The hyperfine ground state of a manganese ion with 55 nuclei

A spin 3/2, S₁, has H = Σ A S₁·I (model values, MHz) with 1 × ⁵⁵Mn (I = 5/2, A = 50), 6 × ³⁵Cl (I = 3/2, A = 30), 12 × ¹⁹F (I = 1/2, A = 20), 6 × ³⁵Cl (I = 3/2, A = 15), 4 × ³⁵Cl (I = 3/2, A = 6), 12 × ¹⁹F (I = 1/2, A = 5), 12 × ¹H (I = 1/2, A = 4) and 2 × ¹H (I = 1/2, A = −1). Bound the lowest energy E₀.

Bounds are rounded outwards (lower ones down, upper ones up), term by term in the sums for δ. Errors come from the printed bounds.

E₀ is at least the sum of the minima of H's parts, and for spins a ≤ b a dot product lies between −a(b+1) and ab. Nucleus by nucleus, E₀ ≥ −50×(3/2)×(5/2 + 1) − 6×30×(3/2)×(3/2 + 1) − 12×20×(1/2)×(3/2 + 1) − 6×15×(3/2)×(3/2 + 1) − 4×6×(3/2)×(3/2 + 1) − 12×5×(1/2)×(3/2 + 1) − 12×4×(1/2)×(3/2 + 1) − 2×1×(3/2)×(1/2) = −1801.5.

Call the groups' total spins S₂ to S₉. A star of bonds has no sign problem, so by Perron–Frobenius the ground state has each at its largest size, K = 5/2 for S₂, 6×3/2 = 9 for S₃, 12×1/2 = 6 for S₄, 6×3/2 = 9 for S₅, 4×3/2 = 6 for S₆, 12×1/2 = 6 for S₇, 12×1/2 = 6 for S₈ and 2×1/2 = 1 for S₉. Lieb–Mattis gives its total spin, S = |5/2 + 9 + 6 + 9 + 6 + 6 + 6 − 1 − 3/2| = 42. The collinear state gives E₀ ≤ −(3/2)×(50×5/2 + 30×9 + 20×6 + 15×9 + 6×6 + 5×6 + 4×6 + 1×1) = −1111.5, and group by group E₀ ≥ −50×(3/2)×(5/2 + 1) − 30×(3/2)×(9 + 1) − 20×(3/2)×(6 + 1) − 15×(3/2)×(9 + 1) − 6×(3/2)×(6 + 1) − 5×(3/2)×(6 + 1) − 4×(3/2)×(6 + 1) − 1×(3/2)×1 = −1306.5.

Slice the couplings into nested layers, each with one coupling to a sum of spins S(…):
  20 S₁·S₂ ≥ −20×(3/2)×(5/2 + 1) = −105
  10 S₁·S(2,3) ≥ −10×(3/2)×(23/2 + 1) = −187.5
  5 S₁·S(2,3,4) ≥ −5×(3/2)×(35/2 + 1) = −138.75
  9 S₁·S(2,3,4,5) ≥ −9×(3/2)×(53/2 + 1) = −371.25
  S₁·S(2…6) ≥ −1×(3/2)×(65/2 + 1) = −50.25
  S₁·S(2…7) ≥ −1×(3/2)×(77/2 + 1) = −59.25
  4 S₁·S(2…8) ≥ −4×(3/2)×(89/2 + 1) = −273
  −S₁·S₉ ≥ −1×(3/2)×1 = −1.5
So E₀ ≥ −1186.5.

The negative couplings give at least −1.5, and the positive ones can be treated better. Split S₁ into 3 spins 1/2, and minimize each alone. For spin 1/2 and A > 0 the ground state has every group up and the central spin down, mixed with single flip-flops. Its energy is −ΣAK/2 − δ, where the secular equation reads δ = Σ A²K/(2ΣAK + 2δ − A). Here 2ΣAK = 1480 and A²K = 50²×5/2 = 6250, 30²×9 = 8100, 20²×6 = 2400, 15²×9 = 2025, 6²×6 = 216, 5²×6 = 150, 4²×6 = 96. The right side falls with δ, so upper and lower bounds alternate, starting from half the largest A:
  δ ≤ 25 gives δ ≥ 6250/1480 + 8100/1500 + 2400/1510 + 2025/1515 + 216/1524 + 150/1525 + 96/1526 ≥ 4.22 + 5.4 + 1.58 + 1.33 + 0.14 + 0.09 + 0.06 = 12.82
  δ ≥ 12.82 gives δ ≤ 6250/1455.64 + 8100/1475.64 + 2400/1485.64 + 2025/1490.64 + 216/1499.64 + 150/1500.64 + 96/1501.64 ≤ 4.3 + 5.49 + 1.62 + 1.36 + 0.15 + 0.1 + 0.07 = 13.09
  δ ≤ 13.09 gives δ ≥ 6250/1456.18 + 8100/1476.18 + 2400/1486.18 + 2025/1491.18 + 216/1500.18 + 150/1501.18 + 96/1502.18 ≥ 4.292 + 5.487 + 1.614 + 1.357 + 0.143 + 0.099 + 0.063 = 13.055
  δ ≥ 13.055 gives δ ≤ 6250/1456.11 + 8100/1476.11 + 2400/1486.11 + 2025/1491.11 + 216/1500.11 + 150/1501.11 + 96/1502.11 ≤ 4.293 + 5.488 + 1.615 + 1.359 + 0.144 + 0.1 + 0.064 = 13.063
So E₀ ≥ −1.5 − 3×(1480/4 + 13.063) = −1150.689.

From above, couple spins of sizes a and b to c (a ⊗ b → c), step by step. In a coupled state Sᵢ acts as gᵢS(X) (projection theorem), with g = 1 at first. Joining X to Y adds the energy G times the product S(X)·S(Y), where G = Σ A gᵢgⱼ over the bonds between them:
  Align S(2,3,4,5) to 53/2: g = 5/53 for spin 5/2, 12/53 for spin 6 and 18/53 for spin 9.
  Align S(6,7,8) to 18: g = 1/3.
  S₁ with S(2,3,4,5), 3/2 ⊗ 53/2 → 25: product (650 − 3.75 − 728.75)/2 = −41.25, G = 50×(5/53) + 30×(18/53) + 20×(12/53) + 15×(18/53) = 1300/53, energy −53625/53; g scales by (3.75 − 41.25)/650 = −3/52 and 55/52.
  S(1…5) with S(6,7,8), 25 ⊗ 18 → 43: product (1892 − 650 − 342)/2 = 450, G = 6×(−3/52)×(1/3) + 5×(−3/52)×(1/3) + 4×(−3/52)×(1/3) = −15/52, energy −3375/26; g scales by (650 + 450)/1892 = 25/43 and 18/43.
  S(1…8) with S₉, 43 ⊗ 1 → 42: product (1806 − 1892 − 2)/2 = −44, G = −1×(−75/2236) = 75/2236, energy −825/559.
So E₀ ≤ −53625/53 − 3375/26 − 825/559 < −1143.0, with S = 42.

Diagonalizing 1233 states certifies −1150.28 ≤ E₀ ≤ −1150.27 MHz. Measured from the upper end, and relative to the 38.77 that it gains below the collinear state, the errors are 1680% for nuclei, 403% for groups, 93% for layers, 1.1% for δ and 19% for the coupled state. At total Sᶻ = 42, ⟨Sᶻ⟩ ≈ −1.446 for S₁, 2.482 for S₂, 8.972 for S₃, 5.990 for S₄, 8.989 for S₅, 5.996 for S₆, 5.997 for S₇, 5.997 for S₈ and −0.977 for S₉.